The second [3,1]D level of four electrons on a many-valley donor of charge 5, from its neighbours in Z

In an isotropic effective-mass model, four electrons with spin and valley labels are bound to a fixed charge Z = 5. In the continuum and in effective hartree, H = Σᵢ(pᵢ²/2 − 5/rᵢ) + Σᵢ<ⱼ 1/rᵢⱼ. The sector [3,1]D has an orbital function of Young symmetry [3,1] (three electrons can share an orbital, but not four), L = 2 and even parity, with multiplets at E₁ ≤ E₂ ≤ …. Separate calculations give lower bounds on Y = E₁ + E₂ for two other values of the attracting charge Z, and for each two orthonormal trial states whose sums have kinetic energy at most T, ⟨Σ1/rᵢ⟩ at least A and repulsion at most B:
Z | Y ≥ | T | A | B
4 | −34.9009 | 34.6868 | 20.4258 | 12.3299
6 | −88.0475 | 87.8853 | 32.7725 | 20.8652
For Z = 5 it's also known that −29.2404 ≤ E₁ ≤ −29.1297.
What do these prove about E₂ at Z = 5, with no new integrals?

Bounds are rounded outwards (lower ones down, upper ones up), with square roots rounded up and Y/Z² down. Gaps come from the printed bounds.

E₂ isn't a minimum over states, but by Ky Fan's principle Y is a minimum over orthonormal pairs (in one component of each multiplet), so each row gives an upper bound T − 5A + B. Shrinking all lengths by s makes that s²T − s(5A − B), whose least value is −(5A − B)²/(4T).
From Z = 4: 5A − B = 89.7991, so Y ≤ −55.1123 as it stands, and Y ≤ −58.1192 at s ≈ 1.2944.
From Z = 6: 5A − B = 142.9973, so Y ≤ −55.1120 as it stands, and Y ≤ −58.1673 at s ≈ 0.8135.

Without repulsion the sector begins with 1s³3d at −38.8889; 1s³4d at −38.2813, so Y ≥ −(889/288)Z² ≥ −77.1702. Gaps below are measured from −58.1673, relative to the 19.0029 between these two.

1. In lengths 1/Z, H/Z² has a unit attracting charge and a positive repulsion of strength 1/Z. So Y/Z² can only rise as Z falls, and Y ≥ (5/6)² × (−88.0475) ≥ −61.1441, a gap of 16%.
2. A minimum of linear functions of Z is concave, and lies above its chords. As 5 = (1/2)·4 + (1/2)·6, Y ≥ (1/2)(−34.9009) + (1/2)(−88.0475) ≥ −61.4742, a gap of 17%. Even −(889/288)Z² alone would lose (889/288) × 1 × 1 = 3.09 to this chord, against the 3.31 lost here.
3. Likewise Y/Z² is concave in 1/Z. As 1/5 = (2/5)/4 + (3/5)/6, Y ≥ 25[(2/5)(−2.1813063) + (3/5)(−2.4457639)] ≥ −58.4996, a gap of 1.7%.
4. By the dilation above, √(−Y) is a maximum of the linear functions (ZA − B)/(2√T), so it's convex in Z. Then √(−Y) ≤ (1/2) × 5.907699 + (1/2) × 9.383363, and Y ≥ −58.4542, a gap of 1.5%.
5. Its slope never exceeds the limit √(889/288), so Z = 4 alone gives √(−Y) ≤ 5.907699 + 1 × 1.756931, and Y ≥ −58.7466, a gap of 3.0%.

Thus −58.4542 ≤ Y ≤ −58.1673, by step 4. Subtracting the opposite bounds on E₁ gives −29.3245 ≤ E₂ ≤ −28.9269. That doesn't separate E₂ from E₁, and it's better to use E₂ ≥ max(Y/2, E₁) ≥ −29.2271. Uncertified, an interpolation of separate variational energies at Z = 4, 6, 10 and 18 gives Y ≈ −58.1993, and step 4 with those energies as inputs gives −58.2494. So of the gap of 0.2869, about 0.0320 is in the borrowed trial states, 0.0501 in the chord and 0.2048 in the given lower bounds.